Ising model on the Lieb lattice, with J₁, J₂, J₃, J₃′ and J₄

The infinite Lieb lattice consists of the integer points (x, y) with no odd coordinate (type A) or one (type B), with metric R² = x² + y². Each site has a spin σ = ±1, and H = Σ J σᵢσⱼ, counting each pair once, with couplings labelled by symmetry class.

class | R² | example | pairs per site
1 | 1 | (0,0) to (1,0), A–B | 4/3
2 | 2 | (1,0) to (0,1), B–B | 4/3
3 | 4 | (0,0) to (2,0), A–A | 2/3
3′ | 4 | (−1,0) to (1,0), B–B, a site at its midpoint | 2/3
4 | 5 | (0,0) to (2,1), A–B | 8/3

Bound the ground-state energy per site, E₀, for (J₁, J₂, J₃, J₃′, J₄) = (−4, 1, 1, 1, 1), (−4, 1, 2, −1, 2), (6, 3, 3, 2, 1), (3, 2, 2, 1, −2) and (2, 2, 1, 2, 1).

With spatial averages C = ⟨σᵢσⱼ⟩, the energy per site is E = (4/3)J₁C₁ + (4/3)J₂C₂ + (2/3)J₃C₃ + (2/3)J₃′C₃′ + (8/3)J₄C₄. An inequality that holds in every state of a small cluster can be averaged over all the cluster's symmetry images. That makes it a linear constraint on these moments in any configuration, periodic or not. Below, a, b, c, … are the values on a cluster's sites, in order, and brackets give the classes of their pairs. Each step adds a constraint that the last optimum violates, and minimizes E again. The steps were picked from a wider search, with the final certificate known.

For (−4, 1, 1, 1, 1), E = −(16/3)C₁ + (4/3)C₂ + (2/3)C₃ + (2/3)C₃′ + (8/3)C₄. Term by term, E ≥ −32/3 at the moments (C₁, C₂, C₃, C₃′, C₄) = (1, −1, −1, −1, −1).
On the right triangle a (0,0), b (1,0), c (0,1) [ab, ac in class 1; bc in 2], ⟨(b+c−a)²⟩ = 3 − 4C₁ + 2C₂ ≥ 1, as the sum is odd, so L₁ = 1 − 2C₁ + C₂ ≥ 0. It was −2 at the last optimum; now linear programming gives E ≥ −8 at (1, 1, −1, −1, −1).
On the triangle a (0,0), b (1,0), c (2,1) [ab in 1; bc in 2; ac in 4], (a−b+c)² ≥ 1 gives L₂ = 1 − C₁ − C₂ + C₄ ≥ 0. It was −2; now E ≥ −56/9 at (1/3, −1/3, −1, −1, −1).
On (−1,0), (1,0), (0,2) [ab in 3′; ac, bc in 4], (a+b+c)² ≥ 1 gives L₃ = 1 + C₃′ + 2C₄ ≥ 0. It was −2; now E ≥ −44/9 at (1/3, −1/3, −1, 1, −1).
On (0,0), (2,0), (1,2) [ab in 3; ac, bc in 4], (a+b+c)² ≥ 1 gives L₄ = 1 + C₃ + 2C₄ ≥ 0. It was −2; now E ≥ −40/9 at (2/3, 1/3, −1, −1, 0).
On (−1,0), (0,0), (1,0) [ab, bc in 1; ac in 3′], (a−b+c)² ≥ 1 gives L₅ = 1 − 2C₁ + C₃′ ≥ 0. It was −4/3; now E ≥ −4 at (1/2, 0, 0, 0, −1/2).
The certificate is E + 4 = 2L₁ + (2/3)L₂ + (1/3)L₃ + (2/3)L₄ + (1/3)L₅, in which no term is negative. From above, a search of periodic cells suggests σ = −1 only where y ≡ 0, 3 mod 4 (6-site cell). Per cell 2 of 8, 4 of 8, 2 of 4, 2 of 4 and 12 of 16 pairs are antiparallel, which matches the optimum, so E₀ = −4.
Relative to the ordering energy (a uniformly random configuration’s energy minus this one’s), 4, the gap went 167%, 100%, 56%, 22%, 11%, 0, and dropping one constraint reopens it to 100% (L₁), 33% (L₂), 11% (L₃), 22% (L₄) or 11% (L₅). For general couplings the multipliers are (2J₂ + 2J₄ − J₁ − J₃ − J₃′)/3 on L₁, (2J₄ − J₁ − 2J₂ − J₃ − J₃′)/3 on L₂, (J₁ + 2J₂ − 3J₃ + J₃′ + 6J₄)/6 on L₃, 2J₃/3 on L₄ and (3J₃ + 3J₃′ − J₁ − 2J₂ − 6J₄)/6 on L₅. Varying J₄ alone, the proof holds for 2/3 ≤ J₄ ≤ 4/3.

For (−4, 1, 2, −1, 2), E = −(16/3)C₁ + (4/3)C₂ + (4/3)C₃ − (2/3)C₃′ + (16/3)C₄. With L₁ to L₅, E ≥ −62/9 at (1/3, −1/3, 1, 1, −1).
On (0,0), (2,1), (1,2) [bc in 2; ab, ac in 4], (a+b+c)² ≥ 1 gives L₆ = 1 + C₂ + 2C₄ ≥ 0. It was −4/3; now E ≥ −6 at (1/2, 0, 0, 1, −1/2).
The certificate is E + 6 = 2L₁ + (4/3)L₂ + (4/3)L₄ + (2/3)L₆ + (2/3)(1 − C₃′). Take σ = +1 only where y ≡ 0 mod 4 (6-site cell). Per cell 2 of 8, 4 of 8, 2 of 4, 0 of 4 and 12 of 16 pairs are antiparallel, which matches the optimum, so E₀ = −6.
Relative to the ordering energy, 6, the gap went 15%, 0, and dropping one constraint reopens it to 44% (L₁), 44% (L₂), 22% (L₄) or 15% (L₆). The simpler choice of σ = +1 only where y ≡ 1 mod 2 (3-site cell) has moments (0, −1, 1, 1, 0), so the certificate's nonzero terms are L₂ = 2 and L₄ = 2, and it lies (4/3)·2 + (4/3)·2 = 16/3 above the lower bound.

For (6, 3, 3, 2, 1), E = 8C₁ + 4C₂ + 2C₃ + (4/3)C₃′ + (8/3)C₄. With L₁ to L₆, E ≥ −46/3 at (−1, −1, −1, −1, 0).
On the sites of L₁, (a+b+c)² ≥ 1 gives L₇ = 1 + 2C₁ + C₂ ≥ 0. It was −2; now E ≥ −22/3 at (−1, 1, −1, −1, 0).
On (0,0), (1,0), (2,0) [ab, bc in 1; ac in 3], (a+b+c)² ≥ 1 gives L₈ = 1 + 2C₁ + C₃ ≥ 0. It was −2, but (0, −1, −1, −1, 0) still reaches −22/3.
On (−1,0), (1,0), (0,1) [ac, bc in 2; ab in 3′], (a+b+c)² ≥ 1 gives L₉ = 1 + 2C₂ + C₃′ ≥ 0. It was −2; now E ≥ −6 at (−1/3, −1/3, −1/3, −1/3, −1/3).
On a (0,−1), b (0,0), c (1,0), d (2,0), e (0,1) [ab, bc, be, cd in 1; ac, ce in 2; bd in 3; ae in 3′; ad, de in 4], ⟨(a+b+c+d+e)²⟩ = 5 + 8C₁ + 4C₂ + 2C₃ + 2C₃′ + 4C₄ ≥ 1, so L₁₀ = 2 + 4C₁ + 2C₂ + C₃ + C₃′ + 2C₄ ≥ 0. It was −4/3; now E ≥ −14/3 at (0, −1, −1, 1, 0).
The certificate is E + 14/3 = (4/3)L₇ + (4/3)L₁₀ + (2/3)(1 + C₃). Take σ = −1 only at (0,0), (1,0), (1,2), with periods (2,2), (2,−2) (6-site √2×√2 cell). Per cell 4 of 8, 8 of 8, 4 of 4, 0 of 4 and 8 of 16 pairs are antiparallel, which matches the optimum, so E₀ = −14/3.
Relative to the ordering energy, 14/3, the gap went 229%, 57%, 57%, 29%, 0, and dropping one constraint reopens it to 29% (L₇) or 29% (L₁₀). For general couplings the multipliers are (4J₂ − 4J₃′)/3 on L₇, (2J₁ − 4J₂ + 4J₃′ − 8J₄)/3 on L₈, (2J₃′ − 4J₄)/3 on L₉, 4J₄/3 on L₁₀ and (4J₂ + 2J₃ + 4J₄ − 2J₁ − 4J₃′)/3 on (1 + C₃). Varying J₄ alone, the proof holds for 1/2 ≤ J₄ ≤ 1.

For (3, 2, 2, 1, −2), E = 4C₁ + (8/3)C₂ + (4/3)C₃ + (2/3)C₃′ − (16/3)C₄. With L₁ to L₁₀, E ≥ −26/3 at (0, −1, −1, 1, 1).
On the sites of L₆, (b+c−a)² ≥ 1 gives L₁₁ = 1 + C₂ − 2C₄ ≥ 0. It was −2; now E ≥ −6 at (−1, 1, 1, −1, 1).
On the sites of L₅, (a+b+c)² ≥ 1 gives L₁₂ = 1 + 2C₁ + C₃′ ≥ 0. It was −2; now E ≥ −14/3 at (−1, 1, 1, 1, 1).
The certificate is E + 14/3 = (4/3)L₈ + (8/3)L₁₁ + (2/3)L₁₂. Take σ = −1 only where 2x + y ≡ 0, 1 mod 4 (6-site cell). Per cell 6 of 8, 4 of 8, 2 of 4, 2 of 4 and 4 of 16 pairs are antiparallel, and the moments are (−1/2, 0, 0, 0, 1/2), so E₀ = −14/3.
Relative to the ordering energy, 14/3, the gap went 86%, 29%, 0, and dropping one constraint reopens it to 57% (L₈), 86% (L₁₁) or 29% (L₁₂). The simpler choice of σ = +1 only where y ≡ 1 mod 2 (3-site cell) has moments (0, −1, 1, 1, 0), so the certificate's nonzero terms are L₈ = 2 and L₁₂ = 2, and it lies (4/3)·2 + (2/3)·2 = 4 above the lower bound.

For (2, 2, 1, 2, 1), E = (8/3)C₁ + (8/3)C₂ + (2/3)C₃ + (4/3)C₃′ + (8/3)C₄. With L₁ to L₁₂, E ≥ −22/9 at (−1/3, −1/3, 1, −1/3, −1/3).
On the centred square a (0,−1), b (−1,0), c (0,0), d (1,0), e (0,1) [ac, bc, cd, ce in 1; ab, ad, be, de in 2; ae, bd in 3′], ⟨(a+b+c+d+e)²⟩ = 5 + 8C₁ + 8C₂ + 4C₃′ ≥ 1, so L₁₃ = 1 + 2C₁ + 2C₂ + C₃′ ≥ 0. It was −2/3, but (0, −1/3, −1/3, −1/3, −1/3) still reaches −22/9.
On a (0,−1), b (−2,0), c (0,0), d (2,0), e (0,1), f (−1,2), g (1,2), add these lines, whose means follow the arrows:
  ac + ce → 2C₁
  ef + eg → 2C₂
  bc + cd → 2C₃
  ae + fg → 2C₃′
  ab + ad + be + bf + cf + cg + de + dg → 8C₄
Over 2⁷ states the least sum is −4, so L₁₄ = 2 + C₁ + C₂ + C₃ + C₃′ + 4C₄ ≥ 0. It was −1/3; now E ≥ −7/3 at (0, −1/2, −1/2, 0, −1/4).
On a (0,−2), b (2,−2), c (0,−1), d (2,−1), e (−1,0), f (0,0), g (1,0), k (2,0), l (3,0), m (0,1), o (2,1), p (0,2), r (1,2), s (2,2), add:
  6(fg + gk) + 4(ef + fm + kl + ko) + 2(cf + dk + mp + os + pr + rs) → 40C₁
  5(gm + go) + 4(cg + dg + em + lo + mr + or) + 2(ce + dl) → 38C₂
  2(ab + af + bk + fk + fp + ks) → 12C₃
  4(cm + do + eg + gl) → 16C₃′
  4(ag + bg) + 3(fo + fr + km + kr) + 2(ad + ae + bc + bl + ck + df + ep + gp + gs + ls + ms + op) → 44C₄
  2gr − 2cd → 0, in a further class 3″, with R² = 4
  2(er + lr) − 2(co + dm) → 0, in a further class 5, with R² = 8
Over 2¹⁴ states the least sum is −34, so L₁₅ = 17 + 20C₁ + 19C₂ + 6C₃ + 8C₃′ + 22C₄ ≥ 0. It was −1; now E ≥ −34/15 at (−1/5, −1/5, 1/5, −1/5, −2/5).
The certificate is E + 34/15 = (1/15)L₆ + (8/15)L₁₃ + (4/15)L₁₄ + (1/15)L₁₅. Take σ = +1 only at (0,−2), (0,−1), (2,−1), (−3,0), (0,0), (3,0), (−2,1), (0,1), (0,2), (2,2), (3,2), (4,2), (5,2), (0,4), with periods (6,−2), (2,6) (30-site √10×√10 cell). Per cell 24 of 40, 24 of 40, 8 of 20, 12 of 20 and 56 of 80 pairs are antiparallel, which matches the optimum, so E₀ = −34/15.
Relative to the ordering energy, 34/15, the gap went 7.8%, 7.8%, 2.9%, 0, and dropping one constraint reopens it to 0.84% (L₆), 7.8% (L₁₃), 1.8% (L₁₄) or 2.9% (L₁₅). For general couplings the multipliers are (16J₁ − 14J₂ − 33J₃ − 2J₃′ + 34J₄)/15 on L₆, (4J₁ − 4J₂ − 4J₃ + 4J₄)/3 on L₁₀, (8J₁ − 12J₂ − 24J₃ + 14J₃′ + 12J₄)/15 on L₁₃, (4J₁ − 16J₂ − 12J₃ + 12J₃′ + 16J₄)/15 on L₁₄ and (6J₂ + 7J₃ − 4J₁ − 2J₃′ − 6J₄)/15 on L₁₅. Varying J₄ alone, the proof holds for 1 ≤ J₄ ≤ 7/6.

The searches whose results were kept took 1 s.